Casimir bounds for V₁₆ as a sawtooth ring of 8 triangles

All 16 sites are V⁴⁺ (s = 1/2). H = Σ J Sᵢ·Sⱼ over 24 bonds (model values, cm⁻¹):
J = 120 on 1–3, 1–15, 3–5, 5–7, 7–9, 9–11, 11–13, 13–15
J = 40 on 1–2, 1–16, 2–3, 3–4, 4–5, 5–6, 6–7, 7–8, 8–9, 9–10, 10–11, 11–12, 12–13, 13–14, 14–15, 15–16
Bound E₀, the lowest of its 65,536 energies, by splitting H into solvable pieces.

Bounds are rounded outwards (lower ones down, upper ones up). Gaps, the slack and its shares come from the printed numbers.

If H is a sum of pieces, E₀ is at least the sum of their lowest eigenvalues. S(A) sums the spins on the sites A, so S(A)² = Σ s(s+1) + 2Σ Sᵢ·Sⱼ. Two such spins of sizes a and b, coupled to c (written a ⊗ b → c), have S(A)·S(B) = [c(c+1) − a(a+1) − b(b+1)]/2. Images are under the 16 symmetries generated by (2 16)(3 15)(4 14)(5 13)(6 12)(7 11)(8 10) and (1 3)(4 16)(5 15)(6 14)(7 13)(8 12)(9 11).

Minimizing each bond, E₀ ≥ −16×40×(1/2)×(1/2 + 1) − 8×120×(1/2)×(1/2 + 1) = −1200. That would need S₁·S(2,3,15,16) = −4×0.75 = −3, below its minimum −1.5.

A star is a site with some of its neighbours. A linear program shares the couplings among stars:
  20 S₁·S(2,3,15,16) ≥ −20×(1/2)×(2 + 1) = −30 [8 images]
  20 S₁·S(2,3,15) ≥ −20×(1/2)×(3/2 + 1) = −25 [16 images]
Pairs in several pieces get their full J: 2×20 = 40 on 1–2; 6×20 = 120 on 1–3 (and pairs equivalent by symmetry). So E₀ ≥ −8×30 − 16×25 = −640. No weights do better: ⟨Sᵢ·Sⱼ⟩ = −0.25 on 1–2, 1–16, 2–3, 3–4, 4–5, 5–6, 6–7, 7–8, 8–9, 9–10, 10–11, 11–12, 12–13, 13–14, 14–15, 15–16; −0.5 on 1–3, 1–15, 3–5, 5–7, 7–9, 9–11, 11–13, 13–15 obeys all such inequalities at this energy. But it makes S(1,2,3)² = 2.25 + 2×(−2×0.25 − 0.5) = 0.25, below its minimum 0.75.

Adding triangles:
  40 S₁·S(3,15) ≥ −40×(1/2)×(1 + 1) = −40 [8 images]
  20 S(1,2,3)² ≥ 20×(1/2)×(3/2) = 15 [8 images]
Pairs in several pieces get their full J: 3×40 = 120 on 1–3 (and pairs equivalent by symmetry). Subtract the squares' s(s+1) terms, 480×0.75 = 360. So E₀ ≥ −8×40 + 8×15 − 360 = −560.

S(A)², S(B)² and S(A)·S(B) commute, so mixed pieces are solvable too, bonded or not:
  (160/7) S(1,3)·S(2,5,15) + (200/7) S(1,3)² is least at 1 ⊗ 3/2 → 1/2: (160/7)×(−5/2) + (200/7)×2 = 0 [8 images]
  (60/7) S(1,2,3)² ≥ (60/7)×(1/2)×(3/2) = 45/7 [8 images]
  −(320/7) S₁·S₅ ≥ −(320/7)×(1/2)×(1/2) = −80/7; likewise S₁·S₁₃, S₃·S₇, S₃·S₁₅, S₅·S₉, S₇·S₁₁, S₉·S₁₃ and S₁₁·S₁₅
Pairs in several pieces get their full J: 160/7 + 120/7 = 40 on 1–2; 400/7 + 2×160/7 + 120/7 = 120 on 1–3; 2×160/7 − 320/7 = 0 on 1–5 (and pairs equivalent by symmetry). Subtract the squares' s(s+1) terms, (4640/7)×(3/4) = 3480/7. So E₀ ≥ 8×45/7 − 8×80/7 − 3480/7 = −3760/7.

Any state's mean energy bounds E₀ from above. A collinear state with 3, 7, 11, 15 down frustrates 1–2, 1–16, 4–5, 5–6, 8–9, 9–10, 12–13, 13–14 and gives −8×30 − 8×10 + 8×10 = −240. In a coupled state Sᵢ acts as gᵢS(A) (projection theorem), with g = 1 at first. Joining A to B adds the energy K times the product S(A)·S(B), where K = Σ J gᵢgⱼ over the bonds between them:
  Align S(1,13) to 1: g = 1/2.
  Align S(3,7) to 1: g = 1/2.
  Align S(4,8) to 1: g = 1/2.
  Align S(6,12) to 1: g = 1/2.
  S(1,13) with S₁₅, 1 ⊗ 1/2 → 1/2: product (0.75 − 2 − 0.75)/2 = −1, K = 2×120×(1/2) = 120, energy −120; g scales by (2 − 1)/0.75 = 4/3 and −1/3.
  S(1,13,15) with S₉, 1/2 ⊗ 1/2 → 1: product (2 − 0.75 − 0.75)/2 = 0.25, K = 0, energy 0; g scales by 1/2 and 1/2.
  S(4,8) with S(6,12), 1 ⊗ 1 → 0: product (0 − 2 − 2)/2 = −2, K = 0, energy 0.
  S₁₄ with S₁₆, 1/2 ⊗ 1/2 → 0: product (0 − 0.75 − 0.75)/2 = −0.75, K = 0, energy 0.
  S₂ with S₁₀, 1/2 ⊗ 1/2 → 0: product (0 − 0.75 − 0.75)/2 = −0.75, K = 0, energy 0.
  S(1,9,13,15) with S₁₁, 1 ⊗ 1/2 → 1/2: product (0.75 − 2 − 0.75)/2 = −1, K = 120×(1/2) + 120×(1/3) = 100, energy −100; g scales by (2 − 1)/0.75 = 4/3 and −1/3.
  S(1,9,11,13,15) with S₅, 1/2 ⊗ 1/2 → 1: product (2 − 0.75 − 0.75)/2 = 0.25, K = 0, energy 0; g scales by 1/2 and 1/2.
  S(1,5,9,11,13,15) with S(3,7), 1 ⊗ 1 → 0: product (0 − 2 − 2)/2 = −2, K = 120×(2/9)×(1/2) + 2×120×(1/2)×(1/2) + 120×(1/3)×(1/2) = 280/3, energy −560/3.
So E₀ ≤ −120 − 100 − 560/3 = −1220/3, with S = 0.

method | certified E₀ | relative gap to −455.28
24 bonds | ≥ −1200.00 | 164%
+ 96 stars | ≥ −640.00 | 41%
+ 8 triangles | ≥ −560.00 | 23%
24 pieces as above | ≥ −537.15 | 18%
SDP, ⟨O†O⟩ ≥ 0 for O linear in the spins (12 moments, <0.1 s) | ≥ −760.01 | 67%
SDP, O quadratic (394 moments, 0.8 s) | ≥ −467.91 | 2.8%
collinear | ≤ −240.00 | 47%
coupled | ≤ −406.66 | 11%
matrix-product state (70 multiplets kept, S = 0, 2 s) | ≤ −455.28 | 0

Uncertified ⟨Sᵢ·Sⱼ⟩, averaged over images, in the matrix-product state (coupled state in brackets): −0.058 (0.000) on 1–2, −0.436 (−0.424) on 1–3. The last split's slack, −455.28 + 537.15 = 81.87, divides among its pieces by how far their means in that state (from unrounded correlations) exceed their minima:
piece | mean | minimum | share with images
(160/7) S(1,3)·S(2,5,15) + (200/7) S(1,3)² | 3.5 | 0 | 34%
(60/7) S(1,2,3)² | 9.84 | 45/7 | 33%
−(320/7) S₁·S₅ | −8.1 | −80/7 | 33%